Bounds on ground-state correlations in the t–J model on the honeycomb lattice at n = 5/6

Spin-½ electrons move on an infinite two-dimensional lattice with sites A and B in each cell, and the operators c are projected so that no site is doubly occupied. Each cell's bonds, with the far end's cell offset in brackets, are A–B, B–A(1,0), B–A(0,1). Each site has three bonds.

  H = Σ_bonds [−t T_ij + J(S_i·S_j − (1/4) n_i n_j)],

with T_ij = Σ_σ (c†_iσ c_jσ + h.c.), n_i = n_i↑ + n_i↓ and S_i the spin at i. Here t = 1 and J = 0.2. There are n = 5/6 electrons per site, or 5/3 per cell, and e is the ground-state energy per site. What can be proved about ⟨n(A00) n(B00)⟩ and ⟨S(A00)·S(B00)⟩ and about other local means, in any ground state averaged over the translations and point symmetries of H? Sites are named by position, so B10 is site B of cell (1,0).

Bounds and proved ranges are rounded outwards (lower ends down, upper ends up). Percentages and ratios come from the printed numbers.

Averaging also over spin rotations changes none of the means bounded here. The state's expectation values (moments) have the given density, and obey four more kinds of constraint. Minimizing and maximizing a mean over all symmetric moments that do so is a semidefinite program, whose dual certifies the range.

Positivity: ⟨O†O⟩ ≥ 0 for every O on one bond, and for all linear combinations of the following. Operators are taken from windows: those of radius 0 to 6, counted in bonds, around the site A00 hold 1, 4, 10, 19, 31, 46 and 64 sites. The largest supplies c_i. That of radius 3 supplies S_i; n_i; c†_i c_j; c_i c_j; ñ_i c_j; S_i c_j; S_i S_j. Here a pair i, j is a bond; ñ_i = n_i − 2/3. Adjoints and all spin components are included. Positivity is also imposed for all O on the sites A01 B01 A10 B10 A11. These involve 748 moments and give e ≥ −0.5853.

Energy: a ground state lies below every trial state. Uncorrelated sites, filled at random, have energy −5/96. A Fermi sea with one fixed spin direction on each site (a net spin of 0.42 per site) gives e ≤ −0.4060. Separate strips holding 11/12 of the bonds, in matrix-product states of bond dimension 120, give e ≤ −0.4915. So the moments' energy is held below −0.4915.

Stationarity: ⟨[H, O]⟩ = 0 for every number-conserving O. A search among O of low degree gave four independent equations with no new moments.

Stability: the state is a ground state of H − μN for some chemical potential μ, so ⟨O†[H − μN, O]⟩ ≥ 0. This is imposed for linear combinations of one-site operators from the window of radius 3. Since μ is unknown, they have to conserve N. For Hermitian O it is the sum rule ⟨[O, [H, O]]⟩ ≥ 0:
  O = n(A00) gives 3⟨T(A00,B00)⟩ ≥ 0;
  O = Sᶻ(A00) gives 0.75⟨T(A00,B00)⟩ − 0.4⟨S(A00)·S(B00)⟩ ≥ 0.

The table has the proved ranges as constraints are added, and then as some are weakened again.
constraints | ⟨n(A00) n(B00)⟩ | ⟨S(A00)·S(B00)⟩ | seconds
single bonds and energy | 0.6666 to 0.7439 | −0.558 to 0.168 | <0.1
positivity and energy | 0.6666 to 0.7152 | −0.294 to 0.064 | 11
+ stationarity | 0.6666 to 0.7152 | −0.294 to 0.063 | 12
+ stability | 0.6666 to 0.7152 | −0.294 to 0.063 | 11
all four, with the mean-field ceiling −0.4060 | 0.6666 to 0.7466 | −0.306 to 0.174 | 11
no energy ceiling | 0.6666 to 0.8334 | −0.329 to 0.196 | 9
no energy ceiling and no stability | 0.6666 to 0.8334 | −0.329 to 0.209 | 9
For ⟨n(A00) n(B00)⟩, stationarity leaves the range as it is. With no ceiling it is 3.4 times as wide. For ⟨S(A00)·S(B00)⟩, stationarity narrows the range hardly at all. With no ceiling it is 1.5 times as wide.

With all constraints, the proved ranges are these, beside uncertified values.
mean | bonds apart | proved range | best trial state | mean field
⟨T(A00,B00)⟩ | 1 | 0.234 to 0.313 | 0.258 | 0.271
⟨T(A00,A01)⟩ | 2 | −0.195 to 0.142 | 0.024 | −0.169
⟨S(A00)·S(B00)⟩ | 1 | −0.294 to 0.063 | −0.177 | 0.169
⟨S(A00)·S(A01)⟩ | 2 | −0.215 to 0.173 | −0.0004 | 0.172
⟨n(A00) n(B00)⟩ | 1 | 0.6666 to 0.7152 | 0.6779 | 0.6761
⟨n(A00) n(A01)⟩ | 2 | 0.666 to 0.744 | 0.688 | 0.687

The sign of the spin correlation is left open for ⟨S(A00)·S(B00)⟩ and ⟨S(A00)·S(A01)⟩. The ranges exclude the mean-field value of ⟨S(A00)·S(B00)⟩. The energy itself is known to 21% of the 0.4394 gained over the uncorrelated sites: −0.5853 ≤ e ≤ −0.4915.